Lowest level of a polyomino of 19 squares with free and hard walls

· · · · A B ·
· · · · C D ·
· · · E F G H
· I J K L M ·
N O P Q · · ·
· R S · · · ·

In the union of these 19 unit squares, a particle has the energy ∫|∇ψ|² + ∮αψ², so that ∂ψ/∂n + αψ = 0 on the boundary. Here α = ∞ (hard, ψ = 0) along the bottom of H and the top of H; and α = 0 (free, or Neumann) on every other wall. Bound the lowest eigenvalue λ, in the continuum. Then bound the probabilities of some well-occupied squares.

Bounds, including those on probabilities, are rounded outwards (lower ones down, upper ones up). Gaps and the probabilities' ranges come from the printed bounds.

Along a straight run of squares, the energy per unit probability is at least the lowest level of an interval with the same length and end coefficients.

direction | runs | length | α at the ends | level ≥
along x | AB, CD, RS | 2 | 0, 0 | 0
along x | EFGH, NOPQ | 4 | 0, 0 | 0
along x | IJKLM | 5 | 0, 0 | 0
along y | ACFL, BDGM | 4 | 0, 0 | 0
along y | EKQ, IOR, JPS | 3 | 0, 0 | 0
along y | H | 1 | ∞, ∞ | 9.8696
along y | N | 1 | 0, 0 | 0

No square's two runs are cheaper than A's, so slicing gives only λ ≥ 0.

From above, try a piecewise bilinear ψ with these corner values:

 ·  ·  ·  ·  5  5  5  ·
 ·  ·  ·  ·  5  5  4  ·
 ·  ·  · 10  8  5  0  0
 · 19 18 13 10  6  0  0
20 19 18 16 12  6  5  ·
20 20 19 17 16  ·  ·  ·
 · 19 19 19  ·  ·  ·  ·

Summed over A to S, ∫|∇ψ|² = (0 + 4 + 36 + 94 + 76 + 88 + 184 + 0 + 6 + 96 + 112 + 160 + 136 + 4 + 12 + 30 + 84 + 4 + 16)/6 = 571/3 and ∫ψ² = (900 + 814 + 1206 + 484 + 3820 + 1936 + 364 + 0 + 12324 + 9552 + 5908 + 2680 + 712 + 14044 + 13002 + 11040 + 8412 + 13342 + 12328)/36 = 28217/9. So λ ≤ 1713/28217 ≤ 0.06071.

Hersch's method gives each shared edge its own number p, and adds p∫ψ² over that edge to the energy on one side and −p∫ψ² on the other, which changes nothing in total. Each square then separates into intervals with these Robin coefficients at their ends (α at walls), and λ is at least the lowest square's level. The table gives each interval's two coefficients and its ground state, with rounded constants and coordinates measured within the square, and adds up the exact levels, each rounded down.

square | x ends: ground state | y ends: ground state | level ≥
A | (0, 0.03): cos(0.172x) | (0.007, 0): cos(0.0836(1−y)) | 0.0297 + 0.0069 = 0.0366
B | (−0.03, 0): cosh(0.174(1−x)) | (0.068, 0): cos(0.258(1−y)) | −0.0304 + 0.0664 = 0.0360
C | (0, 0.212): cos(0.445x) | (−0.147, −0.007): cosh(0.401(1−y) − 0.017) | 0.1978 − 0.1612 = 0.0366
D | (−0.212, 0): cosh(0.477(1−x)) | (0.387, −0.068): cos(0.514y − 0.65) | −0.2279 + 0.2640 = 0.0361
E | (0, 0.237): cos(0.468x) | (−0.173, 0): cosh(0.428(1−y)) | 0.2194 − 0.1835 = 0.0359
F | (−0.237, 0.291): sinh(0.121(1−x) + 0.44) | (−0.083, 0.147): cos(0.225y + 0.35) | −0.0148 + 0.0507 = 0.0359
G | (−0.291, 3.124): sin(0.978(1−x) + 0.30) | (−0.466, −0.387): cosh(0.959(1−y) − 0.43) | 0.9568 − 0.9194 = 0.0374
H | (−3.124, 0): cosh(3.14(1−x)) | (∞, ∞): sin(πy) | −9.8335 + 9.8696 = 0.0361
I | (0, 0.074): cos(0.269x) | (−0.035, 0): cosh(0.188(1−y)) | 0.0722 − 0.0355 = 0.0367
J | (−0.074, 0.177): cos(0.295x + 0.25) | (−0.05, 0): cosh(0.225(1−y)) | 0.0869 − 0.0509 = 0.0360
K | (−0.177, 0.28): cos(0.227x + 0.66) | (−0.161, 0.173): sinh(0.126(1−y) + 0.92) | 0.0516 − 0.0158 = 0.0358
L | (−0.28, 0.327): sinh(0.209(1−x) + 0.76) | (0, 0.083): cos(0.284y) | −0.0439 + 0.0807 = 0.0368
M | (−0.327, 0): cosh(0.605(1−x)) | (0, 0.466): cos(0.634y) | −0.3660 + 0.4018 = 0.0358
N | (0, 0.037): cos(0.191x) | (0, 0): 1 | 0.0365
O | (−0.037, 0.05): cos(0.105x + 0.34) | (−0.009, 0.035): cos(0.160y + 0.056) | 0.0111 + 0.0254 = 0.0365
P | (−0.05, 0.112): cos(0.235x + 0.21) | (−0.066, 0.05): cosh(0.139(1−y) + 0.38) | 0.0552 − 0.0195 = 0.0357
Q | (−0.112, 0): cosh(0.341(1−x)) | (0, 0.161): cos(0.391y) | −0.1164 + 0.1527 = 0.0363
R | (0, 0.028): cos(0.167x) | (0, 0.009): cos(0.0947y) | 0.0277 + 0.0089 = 0.0366
S | (−0.028, 0): cosh(0.168(1−x)) | (0, 0.066): cos(0.254y) | −0.0283 + 0.0645 = 0.0362

Hence λ ≥ 0.0357, set by P. Subdividing tightens this. Each row below uses the optimal p on its grid for the lower bound, and Rayleigh–Ritz with piecewise biquadratic functions for the upper one. Graded parts grow as 1:3:5:… from both ends.

parts per side | numbers p | functions | lower | upper | gap/upper | time
1 | 25 | 97 | 0.0363 | 0.0513 | 29% | 7 ms
2 equal | 126 | 347 | 0.0388 | 0.0495 | 22% | 20 ms
4 graded | 556 | 1303 | 0.0429 | 0.0476 | 9.9% | 50 ms
8 graded | 2328 | 5039 | 0.0448 | 0.0469 | 4.5% | 0.2 s
16 graded | 9520 | 19807 | 0.04569 | 0.04651 | 1.8% | 1.0 s

Add a potential ±v where the ground state has probability P. As a trial state it gives λ(±v) ≤ λ ± vP, so with λ ≤ 0.04651, Hersch's lower bounds on λ(+v) and λ(−v) confine P.

place | v | λ(+v) ≥ | λ(−v) ≥ | proved range of P | best trial state
N | 0.1 | 0.05585 | 0.03308 | 9.3% to 13.5% | 11.5%
R | 0.1 | 0.05577 | 0.03395 | 9.2% to 12.6% | 11.0%
O | 0.2 | 0.06530 | 0.02325 | 9.3% to 11.7% | 10.6%
S | 0.2 | 0.06416 | 0.02264 | 8.8% to 12.0% | 10.4%